The spin of six strongly repelling electrons on a seven-site cluster with 11 bonds

The seven sites have one orbital each, and the 11 bonds are 1–2–3–4–5, 6–7, 1–3, 1–5, 1–7, 2–5, 2–6 and 4–6. The Hamiltonian is H = −t Σ hᵢⱼ + U Σ nᵢ↑nᵢ↓, where hᵢⱼ = Σσ (c†ᵢσ cⱼσ + h.c.) hops along a bond. Here t = −1, so energies are in units of |t|.

This finite Hubbard model holds six electrons, and E(S) is its lowest energy with total spin S. Which spin does the ground state have at large U, and from which U on can that be proved?

Each U that suffices for the proof is rounded up, as are bounds marked ≤, and any U up to which a trial state wins is rounded down. Ratios and percentages come from the printed numbers.

The one-electron levels are −2.53388, −1.94560, −0.23876, 0, 0.64395, 0.80780 and 3.26648. The fully polarized state fills the lowest six, for an energy of −3.2665 at any U. There is one hole, and the product of the matrix elements −t is positive around every loop, so Nagaoka's theorem puts that state among the lowest at U = ∞. Let T be the hopping, P project on states with no doubly occupied site, and Q = 1 − P. At U = ∞ only PTP is left.

S | multiplets in P | in Q | lowest of T | lowest of PTP
0 | 35 | 455 | −9.4365 | −2.8543
1 | 63 | 525 | −9.1977 | −3.0467
2 | 35 | 105 | −6.6082 | −3.1861
3 | 7 | 0 | −3.2665 | −3.2665

The septet wins at U = ∞, and since that state feels no repulsion, its energy E* ≈ −3.2665 is an upper bound at every U. For another spin, let γ be the height of PTP above E*, and κ the depth of T below E*, so that Q(H − E*)Q ≥ U − κ. With B = QTP, the Schur complement shows that this spin lies above E* once U > κ + ‖B(PTP − E*)⁻¹B†‖, and more crudely once U > κ + ‖B‖²/γ. For S = 2 the crude value is about 3.3417 + 14.74/0.0804. Keeping all of QHQ gives the exact U at which the spin passes E*. Each value is rounded up and verified (0.4 s in all), and covers every larger U.

S | κ | γ | ‖B‖² | U that suffices: crude | with the resolvent | with all of QHQ
0 | 6.1700 | 0.4122 | 24.41 | 65.4 | 33.6 | 26.5
1 | 5.9312 | 0.2198 | 21.38 | 104 | 48.4 | 42
2 | 3.3417 | 0.0804 | 14.74 | 187 | 54.7 | 50.6

So the ground state is a septet for every U ≥ 50.6. The crude test asks for 3.7 times that, and the resolvent for 1.08 times. Trial states show where full polarization fails. Moving the top electron to the lowest orbital with its spin reversed gains 3.3417, and costs U times the double occupancy Σ⟨nᵢ↑⟩⟨nᵢ↓⟩ = 0.764×0.009 + 0.756×0.209 + 2×0.763×0.169 + 0.883×0.244 + 0.476×0.183 + 0.594×0.017 ≈ 0.735. A Gutzwiller factor g on the doubly occupied amplitudes trades one for the other.

g | ⟨T⟩ − E* ≤ | double occupancy ≤ | beats E* for U <
1 | −3.3416 | 0.73548 | 4.54
0.7 | −3.1743 | 0.57670 | 5.50
0.5 | −2.6938 | 0.41007 | 6.56
0.3 | −1.6201 | 0.20016 | 8.09
0.2 | −0.8117 | 0.10009 | 8.10
0.1 | 0.1201 | 0.02706 | never

The best state with one reversed spin beats E* up to U = 50.5. The threshold for full polarization therefore lies between 50.5 and 50.6. The table's best Gutzwiller state gets to 16% of the latter. Uncertified values of E(S) − E*, for the spins that depend on U, are:

U | S = 0 | S = 1 | S = 2
2 | −4.027 | −4.025 | −2.106
5 | −2.315 | −2.272 | −1.106
10 | −1.017 | −1.047 | −0.492
20 | −0.181 | −0.342 | −0.154
50 | 0.212 | 0.043 | −0.001
100 | 0.315 | 0.140 | 0.041
200 | 0.364 | 0.182 | 0.061

Other electron numbers N < 7 go the same way.

N | E* | other S | κ | γ | ‖B‖² | U with the resolvent | with all of QHQ
2 | −4.4795 (S = 1) | 0 | 0.5883 | 0.3872 | 13.46 | 11.8 | 6.64
3 | −5.5737 (S = 1/2) | 3/2 | −0.8555 | 0.8555 | 0.00 | 0 | 0
4 | −5.6674 (S = 0) | 1 | 1.5847 | 0.3938 | 15.83 | 18.5 | 13.9
4 | the same | 2 | −0.9492 | 0.9492 | 0.00 | 0 | 0
5 | −4.6408 (S = 1/2) | 3/2 | 2.6113 | 0.0782 | 15.95 | 77.7 | 73.2
5 | the same | 5/2 | −0.5665 | 0.5665 | 0.00 | 0 | 0